Diffusion coefficient of an exclusion process whose hops depend on four neighbours

Each site of an infinite chain is empty (0) or holds a particle (1). Strings of adjacent sites change at these rates:
001000 ⇌ 000100: 3 both ways
001001 ⇌ 000101: 2 both ways
001010 ⇌ 000110: 2 both ways
011000 ⇌ 010100: 2 both ways
011001 ⇌ 010101: 1 both ways
011010 ⇌ 010110: 1 both ways
011011 ⇌ 010111: 5 both ways
101000 ⇌ 100100: 2 both ways
101001 ⇌ 100101: 1 both ways
101010 ⇌ 100110: 1 both ways
101011 ⇌ 100111: 5 both ways
111001 ⇌ 110101: 5 both ways
111010 ⇌ 110110: 5 both ways
111011 ⇌ 110111: 3 both ways
In equilibrium the sites are independent, and 0, 1 have probabilities 1/3, 2/3. Particles are conserved, so there is no gap: if nothing else is conserved, hydrodynamics predicts that a wave of small wave number k relaxes at the rate Dk². Bound the Green–Kubo coefficient D.

Bounds are rounded outwards (lower ones down, upper ones up). Percentages come from the printed bounds, and the one after “at least” is rounded down.

The density is 2/3, and the particle number's variance per site is χ = 2/9. By the Varadhan–Spohn formula, Dχ is the infimum of ΣPc(d + δG)². The sum is over the forward moves, of probability P, rate c and particle displacement d, and δG is the change in any weighted count G of local patterns. G = 0 gives Dχ ≤ (2/729)(3) + (4/729)(2) + (4/729)(2) + (4/729)(2) + (8/729) + (8/729) + (16/729)(5) + (4/729)(2) + (8/729) + (8/729) + (16/729)(5) + (16/729)(5) + (16/729)(5) + (32/729)(3) = 2/3, so D ≤ 3.

Upper bounds. Let N count a pattern, with * for any site. Scaling one count optimally removes b²/A, where b = ΣPc·d·δG and A = ΣPc·δG². For G = N(1*11) − N(11*1), the flux Pc splits by (d, δG) as (1, −1): 608/6561, (1, 0): 1018/2187, (1, 1): 224/2187, (1, 2): 40/6561. The distinct gains from a pattern of up to 5 sites that contains no 0, alone or less its mirror image:
G | b | A | D ≤
N(1*11) | 8/729 | 568/2187 | 2.998
N(1*111) | −16/2187 | 0.3081 | 3.000
N(1*11) − N(11*1) | 16/729 | 160/729 | 2.991
N(1*111) − N(111*1) | −32/2187 | 1376/6561 | 2.996
Together, N(1*11) − N(11*1), N(1*111) − N(111*1) and N(1**11) − N(11**1) have A = [[4320,2016,−1440], [2016,4128,2272], [−1440,2272,4224]]/19683 and b = (16/729, −32/2187, 0). The weights −A⁻¹b = (−0.616, 0.691, −0.582) remove b·A⁻¹b, and give D ≤ 2.894.

Lower bounds. Take other reversible rates a, of either sign, on the same moves, such that forward minus backward rates in a window equal h(window less its last site) − h(window less its first). Then ΣPa·δG = 0 for every G, and Cauchy–Schwarz gives Dχ ≥ (ΣPad)²/Σ(Pa²/c).
With each rule padded to 6 sites, take a = −5 for 001000→000100, −2 for 001001→000101, −1 for 001010→000110, −1 for 011000→010100, 2 for 011001→010101, 1 for 011010→010110, 2 for 011011→010111, −2 for 101000→100100, 1 for 101001→100101, 2 for 101010→100110, 3 for 101011→100111, 3 for 111001→110101, 2 for 111010→110110, 3 for 111011→110111. Then h = −5[**1**] + 3[**1*1] + 4[**11*] − 2[**111] − 3[*1**1] − [*1*1*] + 2[*1*11] + 4[*11**] − 2[*111*] − 3[1**1*] + 3[1*1**] + 2[11*1*] − 2[111**], where brackets test a pattern. So Dχ ≥ (10/27)²/(0.4059), and D ≥ 1.520.

Optimizing over all patterns, or all such rates, within a window:
sites | independent choices of a | D ≥ | D ≤ | seconds
2 | – | – | 3.000 | <0.01
3 | – | – | 3.000 | <0.01
4 | – | – | 2.991 | <0.01
5 | – | – | 2.894 | 0.01
6 | 3 | 1.524 | 2.579 | 0.05
7 | – | – | 2.502 | 0.1
8 | 7 | 1.583 | 2.466 | 0.6
10 | 23 | 1.733 | – | 1

So 1.733 ≤ D ≤ 2.466, a width of 30% of the upper bound. The uncorrelated estimate G = 0 is too high by at least 21%. With the same rates at other densities (a on 8 sites, G on 7):
density | bound from G = 0 | D ≥ | D ≤
2/11 | 2.332 | 2.140 | 2.220
2/5 | 2.156 | 0.6794 | 1.652
6/7 | 3.500 | 3.102 | 3.334
18/19 | 3.323 | 3.230 | 3.291